One proton and five neutrons in the 0f7/2 shell with a delta force: bounds on the lowest T = 2 level

One proton and five neutrons occupy one j = 7/2 orbit, a finite basis of 16 states, as in the simplest model of ⁴⁶Sc on a ⁴⁰Ca core. In MeV,
H = −2 n₀ − 1.57 n₁ − 0.48 n₂ − 0.74 n₃ − 0.23 n₄ − 0.7 n₅ − 0.12 n₆ − 1.22 n₇,
where n_J counts the pairs of angular momentum J = 0, …, 7 (isospin 1 for even J, 0 for odd). The pair energies are those of an attractive contact force whose spin-triplet strength is 1.5 times its singlet strength, scaled and rounded. Bound E, the lowest of the 38 levels with isospin T = 2 and any total spin I.

Bounds are rounded outwards (lower ones down, upper ones up), and the certificate's collected terms down. Gaps and percentages come from the printed numbers.

⟨H⟩ depends only on the mean n_J ≥ 0, so minimizing it under any conditions that every state obeys bounds E from below. There are 6·5/2 = 15 pairs, so E ≥ 15·(−2) = −30. Written as a sum over pairs, T² fixes Y = n₀ + n₂ + n₄ + n₆ at T(T + 1)/2 + 3·6·4/8 = 12. These sum rules give −28.71, at n₀ = 12 and n₁ = 3.

The square of the rank-k multipole operator (k = 1, …, 7) can't be negative. Recoupled into pairs, it is G_k = 6 + 2 Σ R_k(J) n_J ≥ 0, with R_k(J) = −8(−1)^J{7/2 7/2 J; 7/2 7/2 k} (a 6j symbol). The isovector one (k ≥ 1) is G′_k = 18 + 2 (Σ_(J even) − 3 Σ_(J odd)) R_k(J) n_J ≥ 0. The SO(5) quasi-spin Casimir gives n₀ = [(6 − v)(16 − v)/4 + t(t + 1) − 6]/8 at seniority v and reduced isospin t. State counting allows (v, t) = (2, 1), (2, 0), (4, 2) and (4, 1), with n₀ = 5/4, 1, 3/4 and 1/4, so 1/4 ≤ n₀ ≤ 5/4.

Of these 16 inequalities the minimum violates seven. Each step imposes the violated one that raises the bound most. Only the closest runners-up are named, and bounds come from the unrounded minima.
1. Imposing n₀ ≤ 5/4 gives E ≥ −12.37, at n₀ = 5/4, n₁ = 3 and n₂ = 43/4. In its place, G₇ (which was −13) would give −16.15, G₃ (which was −22) would give −17.36 and G₁ (which was −24) would give −18.26.
2. G₁ = 6 − (126 n₀ + 118 n₁ + 102 n₂ + 78 n₃ + 46 n₄ + 6 n₅ − 42 n₆ − 98 n₇)/63 is −19.5 there. Imposing G₁ ≥ 0 gives E ≥ −9.87, at n₀ = 5/4, n₂ = 161/24, n₆ = 97/24 and n₇ = 3. In its place, G′₇ (which was −8.5) would give −11.73, G₇ (which was −1.9) would give −11.79 and G₆ (which was −0.67) would give −12.05.
3. G₇ = 6 − (12870 n₀ − 10010 n₁ + 6006 n₂ − 2730 n₃ + 910 n₄ − 210 n₅ + 30 n₆ − 2 n₇)/6435 is −2.78 there. Imposing G₇ ≥ 0 gives E ≥ −9.69, at n₀ = 5/4, n₁ ≈ 0.943, n₂ ≈ 5.29, n₆ ≈ 5.46 and n₇ ≈ 2.06. In its place, G′₁ (which was −6.7) would give −9.78.
4. G₃ = 6 − (462 n₀ + 286 n₁ + 22 n₂ − 186 n₃ − 202 n₄ + 6 n₅ + 238 n₆ − 98 n₇)/231 is −2.92 there. Imposing G₃ ≥ 0 gives E ≥ −9.56, at n₀ = 5/4, n₁ = 45/64, n₂ ≈ 4.65, n₄ ≈ 1.64, n₆ ≈ 4.46 and n₇ = 147/64.
Now all 16 hold. For a certificate, subtract the conditions with rounded multipliers, collect terms, and give all 15 pairs the lowest coefficient:
H ≥ H − 1.2623 (5/4 − n₀) − 0.1307 G₁ − 0.11244 G₇ − 0.046172 G₃ − 1.2839 (Y − 12)
≥ 12.0930 − 1.4430 n₀ − 1.4430 n₁ − 1.4430 n₂ − 0.6631 n₃ − 1.4430 n₄ − 0.6901 n₅ − 1.4430 n₆ − 1.4430 n₇
≥ 12.0930 − 15·1.4430 ≥ −9.56.
Leaving out one group at a time, the linear program falls to −11.48 without the odd-rank G_k and to −10.82 without seniority, and can spare the G′_k or the even-rank G_k.

Trial states in this sector bound E from above. The best T = 2 vector in 42 determinants (8 ms), with n_J ≈ 1.19, 0.47, 2.07, 0.26, 3.34, 0.67, 5.41, 1.60, gives E ≤ −8.13. The best vector's excess of 1.43 MeV over −9.56 comes from the certificate's terms (multiplier times value in the unrounded state), led by 0.7529·0.670 for n₅ (35%), 0.1307·2.67 for G₁ (24%), 0.11244·2.06 for G₇ (16%), 0.7799·0.257 for n₃ (14%) and 1.2623·0.0621 for (5/4 − n₀) (5%). The other 6% is rounding and smaller terms.

For O of the form a†a†a† (T1) or a†a†a (T2), the three-body terms of O†O + OO† ≥ 0 cancel, which leaves 37 matrix conditions on the n_J, of size ≤ 8. Step 4 violates nine, above all T2 at rank 1/2 and isospin 1/2. That one implies −99 n₀ − 76 n₁ + 5 n₂ + 116 n₃ + 133 n₄ + 5 n₅ − 70 n₆ + 52 n₇ ≥ 0, where step 4 has −129, and this cut alone gives −9.50. With all 37, a minimum (uncertified) has n_J ≈ 1.25, 1.06, 3.17, 0.00, 3.18, 0.00, 4.39, 1.94.
conditions | E ≥ | gap | time
sum rules | −28.71 | 1211% | <1 ms
linear program | −9.56 | 84% | 1 ms
+ T1 | −9.51 | 81% | 20 ms
+ T2 | −9.32 | 70% | 40 ms
Gaps to the upper bound are shares of the 1.70 MeV of binding below −6.43, the mean energy of all T = 2 states. So −9.32 ≤ E ≤ −8.13 MeV, with the lower bound from the T2 row, whose own certificate isn't printed.

For 6 nucleons, each isospin has its own value of Y, and so its own two lower bounds and upper bound:
T | levels | linear program | + T1, T2 | E ≤
0 | 90 | −13.86 | −12.98 | −11.66
1 | 124 | −13.82 | −12.59 | −12.44
2 | 38 | −9.56 | −9.32 | −8.13
3 | 4 | −6.02 | −6.02 | −6.01
The best trial state has T = 1, but these figures don't exclude T = 0 as the lowest.